A one-dimensional cluster A₂B₂ with contact forces

The real line holds two bosons A of mass 1 and two bosons B of mass 2. H = Σpᵢ²/2mᵢ + Σgᵢⱼδ(xᵢ − xⱼ) over six pairs (ħ = 1), where g(AA) = −1, g(AB) = −4 and g(BB) = 0. Is A₂B₂ stable, and where is the bottom E of its spectrum?

Decimal bounds, including those on the margin of stability, are rounded outwards (lower ones down, upper ones up). Percentages come from the printed bounds.

A pair of reduced mass μ has the cusp exp(−κ|x|), with κ = −μg: κ(AA) = 1 × 1/2 = 1/2, κ(AB) = 4 × 2/3 = 8/3 and κ(BB) = 0 × 1 = 0. So A₂ is bound at −½ × 1/2 × 1 = −1/4 and AB is bound at −½ × 8/3 × 4 = −16/3.

Hall–Post: the internal kinetic energy is the sum of the pairs' relative ones with weights (mᵢ + mⱼ)/6, and each weight divides that pair's energy. That gives E ≥ −(1/4)/(1/3) − 4 × (16/3)/(1/2) = −521/12 ≥ −43.4167.

Barta: E is at least the least Hψ/ψ of any positive ψ. The product ψ of the six cusps cancels every δ, and decays in each gap at the rate a = Σκ of the pairs spanning it. With vᵢ = −∂ᵢ ln ψ/mᵢ, the four orderings up to reflection have
ordering | a | v | Hψ/ψ = −Σ½mv² | probability
AABB | 35/6, 32/3, 16/3 | −35/6, −29/6, 8/3, 8/3 | −1225/72 − 841/72 − 64/9 − 64/9 = −515/12 | 0.2144
ABAB | 35/6, 35/6, 16/3 | −35/6, 0, 1/2, 8/3 | −1225/72 − 1/8 − 64/9 = −97/4 | 0.3920
ABBA | 35/6, 35/6, 35/6 | −35/6, 0, 0, 35/6 | −1225/72 − 1225/72 = −1225/36 | 0.1792
BAAB | 16/3, 35/6, 16/3 | −8/3, −1/2, 1/2, 8/3 | −64/9 − 1/8 − 1/8 − 64/9 = −521/36 | 0.2144
The least value, in AABB, proves E ≥ −515/12 ≥ −42.9167. The probabilities go as 1/Πa, halved for ABBA and BAAB with no separate mirror image, and averaging with their unrounded values gives E ≤ −27.9079.

The v need not be a gradient. Squaring ∂ᵢ + mᵢvᵢ proves E ≥ −max Σ½mv² whenever the separation speeds of two neighbours, before and after their exchange, add up to at least −2g: 2 for AA, 8 for AB and 0 for BB. The optimum rounds to this, with v reversed and negated in mirror images.
ordering | v | Σ½mv²
AABB | −4.91, −3.91, 2.21, 2.21 | 29.4663
ABAB | −5.7, −1.02, 0.86, 3.43 | 29.4201
ABBA | −5.43, 0, 0, 5.43 | 29.4849
BAAB | −3.82, −0.5, 0.5, 3.82 | 29.4348
In ABAB, for instance, AB has 4.68 + 3.32 = 8 with BAAB, BA has 1.88 + 6.12 = 8 with AABB and AB has 2.57 + 5.43 = 8 with ABBA. Hence E ≥ −29.4849.

For an upper bound, let the rate in a gap depend freely on the two groups that it separates: a = 5.6 for A–AB₂, 6.1 for B–A₂B, 9.9 for A₂–B₂ and 6.7 for AB–AB.
ordering | probability | v | Σ½mv² | contacts Σga
AABB | 0.2525 | −5.6, −4.3, 1.9, 3.05 | 37.84 | −5.6 − 39.6 = −45.2
ABAB | 0.3731 | −5.6, −0.55, 0.6, 3.05 | 25.47 | −22.4 − 26.8 − 24.4 = −73.6
ABBA | 0.2032 | −5.6, −0.55, 0.55, 5.6 | 31.97 | −22.4 − 22.4 = −44.8
BAAB | 0.1712 | −3.05, −0.6, 0.6, 3.05 | 18.97 | −24.4 − 6.7 − 24.4 = −55.5
The unrounded entries give E ≤ −28.6813, and sums of 3, 8 and 24 such functions, with identical particles told apart and then symmetrized, give −28.8144, −28.9319 and −28.9597 (1.4 s).

Against E ≤ −28.9597, relative gaps are 50% for Hall–Post, 48% for Barta and 1.7% for the unrounded v, whose bound is −29.4503 (10 ms). Uncertified, the optimum's multipliers (and the trial state) give probability 0.347 (0.373) to ABAB, 0.304 (0.272) to AABB and 0.220 (0.205) to ABBA, the trial state's three likeliest orderings, while ⟨δ⟩ is 2.55 (2.54) for AA, 3.52 (3.46) for AB and 2.53 (2.81) for BB.

The same bound on the fragments gives thresholds of at least −12.5429 for B + A₂B, at least −12.2230 for A + AB₂, −32/3 for AB + AB and −1/4 for A₂ + B₂. So A₂B₂ is stable, by at least 16.4168, or about 57% of |E|.